Free energy of a four-colour vertex model on the square lattice

Each edge of the infinite square lattice has one of the colours a, b, c, d. Counting the distinct colours on its four edges, a vertex has Boltzmann weight 1 with one colour or three colours; 2 with four colours; and is otherwise forbidden. Bound κ = lim Z^(1/N), where Z sums these weights on a rectangle of N vertices, with the outgoing edges free. The free energy per vertex is −kT ln κ.

Bounds are rounded outwards (lower ones down, upper ones up), and the gaps between them come from the printed numbers.

Let λₙ and μₙ be the growth factors of Z per row on an open strip and on a cylinder, with rows of n vertices. Building Z column by column instead uses a matrix S that is symmetric, because the weights are mirror symmetric. Rayleigh's principle for S, with half of a strip as trial vector, gives κ^(n−m) ≥ λₙ/λₘ for even m < n, and tr Sⁿ gives κⁿ ≤ μₙ for even n (Calkin–Wilf).

Each growth factor is the top eigenvalue of a transfer matrix T, in which a row stands for the n edges that lead to the next. Rows equivalent under spatial symmetry or any permutation of the states form one class. Entry (i, j) sums the weights of all rows of class j that can follow one of class i. Rows that are forbidden, or that nothing can follow, are left out.

With no vertices a row is one free edge, so λ₀ = 4.
Strip of 1, on a alone: λ₁ = 49.
Strip of 2, on aa, ab: T = [187 450; 150 438], so λ₂ = (625 + √333001)/2 ≈ 601.03.
Cylinder of 2, joined both ways round, on aa, ab: T = [61 126; 42 108], so μ₂ = (169 + √23377)/2 ≈ 160.95.
Strip of 3, on aaa, aab, aba, abc: T = [715 3372 1428 2766; 562 3090 1260 2732; 476 2520 1346 2616; 461 2732 1308 2604] maps (48, 44, 40, 41) to (353214, 325348, 294824, 301420), so 301420/41 ≤ λ₃ ≤ 325348/44. Numerically, λ₃ ≈ 7372.6.
Cylinder of 3, on aaa, aab, abc: T = [193 1224 726; 136 1018 668; 121 1002 646] maps (39, 33, 32) to (71151, 60274, 58457), so 71151/39 ≤ μ₃ ≤ 58457/32. Numerically, μ₃ ≈ 1826.4.
Cylinder of 4, on aaaa, aaab, aabb, aabc, abab, abac, abcd: T = [793 6432 3252 10632 1098 4356 2160; 536 4954 2512 9160 924 3916 2068; 542 5024 2812 9648 820 3688 2048; 443 4580 2412 8744 902 3764 1960; 366 3696 1640 7216 996 3928 1920; 363 3916 1844 7528 982 3868 1912; 360 4136 2048 7840 960 3824 1896] maps (47, 39, 40, 37, 32, 33, 34) to (1063907, 886906, 908442, 839165, 720714, 746157, 771600), so 720714/32 ≤ μ₄ ≤ 886906/39. Numerically, μ₄ ≈ 22680.

Each eigenvalue lies between a Rayleigh quotient and the largest ratio (Tv)ᵢ/vᵢ of a positive vector (Collatz–Wielandt), and what follows uses those enclosures unrounded, or the exact values. The table takes the best m, and gives the least gap so far in ln κ over the estimated entropy, Δ ≈ 2.34 per vertex. The time at n = 5 includes finding μ₅.
n | m | κ ≥ | κ ≤ | gap/Δ | time
1 | 0 | 12.2500 | – | – | <0.01 s
2 | 0 | 12.2579 | 12.6866 | 1.5% | <0.01 s
3 | 2 | 12.2666 | – | 1.4% | <0.01 s
4 | 2 | 12.2666 | 12.2720 | 0.019% | 0.02 s
5 | 4 | 12.2666 | – | 0.019% | 0.06 s
6 | 4 | 12.266653 | 12.266752 | 0.00034% | 0.3 s
7 | 6 | 12.266653 | – | 0.00034% | 0.2 s
8 | 6 | 12.2666533 | 12.2666556 | 8.0×10⁻⁶% | 5 s
9 | 8 | 12.2666533 | – | 8.0×10⁻⁶% | 4 s

Parity matters here: μ₃^(1/3) = 12.224 is below κ.

Altogether 12.2666533 ≤ κ ≤ 12.2666556, so 2.50688446 ≤ ln κ ≤ 2.50688466. With all weights raised to the powers 1 ∓ 0.001, μ₈ gives κ ≤ 12.2645580 and κ ≤ 12.2687546. As ln κ is convex in that power, chords to κ ≥ 12.2666533 bound its slope, the mean log weight per vertex: 0.17082 ≤ ⟨ln w⟩ ≤ 0.17129. So the entropy has 2.33559 ≤ ln κ − ⟨ln w⟩ ≤ 2.33607.